Bounds from concavity in the extended Hubbard model on the two-leg ladder at n = 1

Spin-½ electrons move on an infinite one-dimensional lattice with sites A and B in each cell. Each cell's bonds, with the far end's cell offset in brackets, are of two types:
  α (legs): A–A(1), B–B(1)
  β (rungs): A–B
Each site has three bonds.

  H = Σ_bonds [−t T_ij + V q_i q_j] + Σ_sites (U/2) q_i²,

with T_ij = Σ_σ (c†_iσ c_jσ + h.c.) and q_i = n_i − 1. Here t = 1, V = 1 and U = 4. There is n = 1 electron per site, and e is the ground-state energy per site. What do energy bounds at other values of U prove about w = ⟨∂H/∂U⟩ per site, in any ground state at U = 4?

Bounds on e and w are rounded outwards (lower ones down, upper ones up). Gaps come from the printed numbers.

Here w = 0.5⟨q_i²⟩, averaged over equivalent terms. The ground state at U = 4 is a trial state at any other U, so e(U) ≤ e(4) + (U − 4)w. A lower bound at a larger U therefore limits w from below, and one at a smaller U from above.

Lower bounds come from Anderson's argument. In a symmetry-averaged state equivalent terms have equal means, so one cell of H has the same mean as any cluster operator h with the same total coefficient for each type of term. That mean is at least the lowest level of h over all particle numbers. All sites are equivalent. The coefficients are optimized on the sites A0 A1 B1 A2, and then on A0 B0 A1 B1 A2 B2 A3 B3, there with T_ij and S_i·S_j allowed on further pairs (S_i the spin at i), in 3 s a point. Sites are named by position, so B1 is site B of cell 1. Upper bounds are from matrix-product states of bond dimension up to 56. The gap between the two is given relative to the energy that the upper bound gains over uncorrelated sites, filled at random so as to minimize just the on-site terms. These have energy 0.

At U = 4, with sites numbered from 1 as listed, the coefficients on four sites round to
  h = −2(T_12 + T_24)/2 − T_23 + 0.35(q_1² + q_4²)/2 + 3.48 q_2² + 0.17 q_3² + 2(q_1 q_2 + q_2 q_4)/2 + q_2 q_3.
With 0, 1, 2, … electrons the lowest levels are about 7.00, 0.005, −2.312, −2.26, −2.312, −2.26, −2.312, 0.005, 7.00. The proved minimum gives e ≥ −2.3125/2 ≥ −1.157. A separate certificate, not shown, has less rounded coefficients, and its own minimum over all particle numbers gives −1.156.

At U = 8, the coefficients on four sites round to
  h = −2(T_12 + T_24)/2 − T_23 + 0.61(q_1² + q_4²)/2 + 7.08 q_2² + 0.31 q_3² + 2(q_1 q_2 + q_2 q_4)/2 + q_2 q_3.
The levels are about 11.00, 0.59, −1.01, −1.19, −1.386, −1.19, −1.01, 0.59, 11.00. The proved minimum gives e ≥ −1.3861/2 ≥ −0.694.

The table's other lower bounds, including all those on 8 sites, come from separate certificates that are not shown. Unless stated otherwise, what follows uses the better lower bound in each row.
U | lower bound, 4 sites | lower bound, 8 sites | upper bound | gap
0 | −2.333 | −2.046 | – | –
1 | −1.885 | −1.653 | – | –
2 | −1.591 | −1.323 | −1.255 | 5.4%
3 | −1.349 | −1.079 | – | –
4 | −1.156 | −0.901 | −0.807 | 12%
6 | −0.883 | −0.656 | – | –
8 | −0.694 | −0.507 | −0.469 | 8.1%
12 | −0.454 | −0.341 | – | –
16 | −0.326 | −0.255 | – | –

The chords from U = 4 are:
  to 0: w ≤ (−0.807 + 2.046)/4 ≤ 0.310
  to 1: w ≤ (−0.807 + 1.653)/3 ≤ 0.282
  to 2: w ≤ (−0.807 + 1.323)/2 ≤ 0.258
  to 3: w ≤ (−0.807 + 1.079) ≤ 0.272
  to 6: w ≥ (−0.656 + 0.807)/2 ≥ 0.075
  to 8: w ≥ (−0.507 + 0.807)/4 ≥ 0.075
  to 12: w ≥ (−0.341 + 0.807)/8 ≥ 0.058
  to 16: w ≥ (−0.255 + 0.807)/12 ≥ 0.046
So 0.075 ≤ w ≤ 0.258, from U = 6 and 2. The trial state has 0.135 (uncertified). With four sites the range is 0.044 to 0.360. The short chord to 3 is not the best, and over so small a step the gap 0.094 amounts to 0.094 in w.

At U = 2 the best chords go to 4 and 0: w ≥ (−0.901 + 1.255)/2 ≥ 0.177 and w ≤ (−1.255 + 2.046)/2 ≤ 0.396, against 0.341 in the trial state.
At U = 8 the best chords go to 12 and 6: w ≥ (−0.341 + 0.469)/4 ≥ 0.032 and w ≤ (−0.469 + 0.656)/2 ≤ 0.094, against 0.052 in the trial state.
Thus w falls by at least 0.083 from U = 2 to 8. Concavity also fills in the table: e(5) is at least the average of −0.901 and −0.656, so at least −0.779, and at most −0.807 + 1 × (0.258) ≤ −0.549.